The mixture A₃B in a one-dimensional trap, with contact forces

Three bosons A of mass 4 and one particle B of mass 1 move in ℝ, each with p²/2m + ½mx² (ħ = ω = 1). A pair at distance r has V = −δ(r) for AA and V = 2δ(r) for AB. E is the ground-state energy.

Bounds, including those on the pairs' levels, are rounded outwards (lower ones down, upper ones up). The gap and percentages come from the printed numbers.

The total mass is 12 + 1 = 13. Post's identity makes H − 1/2 a sum of pair terms ½wp² + ½kr² + V, with k = mm′/13 and w = (m + m′)²/(13mm′). For gδ(r) the lowest level is η√(wk), where 2Γ(¾ − η/2)/Γ(¼ − η/2) = −γ and γ = g/(w³k)^¼.
pair | number | k | w | √(wk) | γ | η | level ≥
AA | 3 | 16/13 | 4/13 | 0.6154 | −2.2981 | −2.5957 | −1.5974
AB | 3 | 4/13 | 25/52 | 0.3846 | 4.651 | 1.2829 | 0.4934
So E ≥ 0.5 − 3 × 1.5974 + 3 × 0.4934 = −2.8120.

The internal kinetic energy of A₃ can be reshared, since any normalized mix of pᵢ − P/N, pⱼ − P′/N′ and two species' relative momentum is conjugate to r, with P and P′ their total momenta. A share s from N bosons of total mass M gives like pairs w = 4s/M, and n unlike pairs √w = Σ√(s(N − 1)²/Mn) + √((M + M′)²/13MM′n). A gives 0.996 (was 12/13) to AA and 0.004 (was 1/13) to AB (20 ms to optimize).
pair | w, rounded down | √(wk) | γ | η | level ≥
AA | 0.996 × 1/3 ≥ 0.33200 | 0.63923 | −2.170712 | −2.30614 | −1.4742
AB | [√(0.004 × 1/9) + √(13/36)]² ≥ 0.38689 | 0.3450 | 5.474 | 1.3118 | 0.4525
Now E ≥ 0.5 − 3 × 1.4742 + 3 × 0.4525 = −2.5651.

From above take exp(−½Σar²), with a = 8 for AA and 0.084 for AB. A pair has ⟨r²⟩ = (1/2)R and ⟨δ⟩ = 1/√(πR), where R is its resistance in a network of conductances a. Modes within A have stiffness 3 × 8 + 1 × 0.084 = 24.084. Energies are rounded up.
pair | R | (1/4)a(1/m + 1/m′) | (1/4)kR | ⟨V⟩ | all such pairs
AA | 2/24.084 ≈ 0.08304 | 1.0000 | 0.0256 | −1.9578 | −2.7966
AB | (2/3)/24.084 + 1/0.2520 ≈ 3.996 | 0.0263 | 0.3074 | 0.5645 | 2.6946
With the centre of mass, E ≤ 0.3980.

So −2.5651 ≤ E ≤ 0.3980. The gap 2.9631 is 39% of the trial state's Σ|⟨V⟩| = 7.57, and resharing closed 8% of Post's. Gaussians of the unrounded widths overshoot the reshared levels by totals of 1.6245 for AA and 1.3308 for AB, leaving 0.0078 for the trial state's extra kinetic energy and rounding. Attraction wins, as E is below the free 2. Without the trap this state has internal energy −1.101 or less, so some of the atoms bind by themselves.

Changing only AB gives:
V for AB | A's share to AB | Post | reshared | upper
−2δ(r) | 0.26 | −16.759 | −15.604 | −9.737
δ(r) | 0.002 | −2.995 | −2.715 | −0.531
4δ(r) | 0.005 | −2.695 | −2.473 | 1.908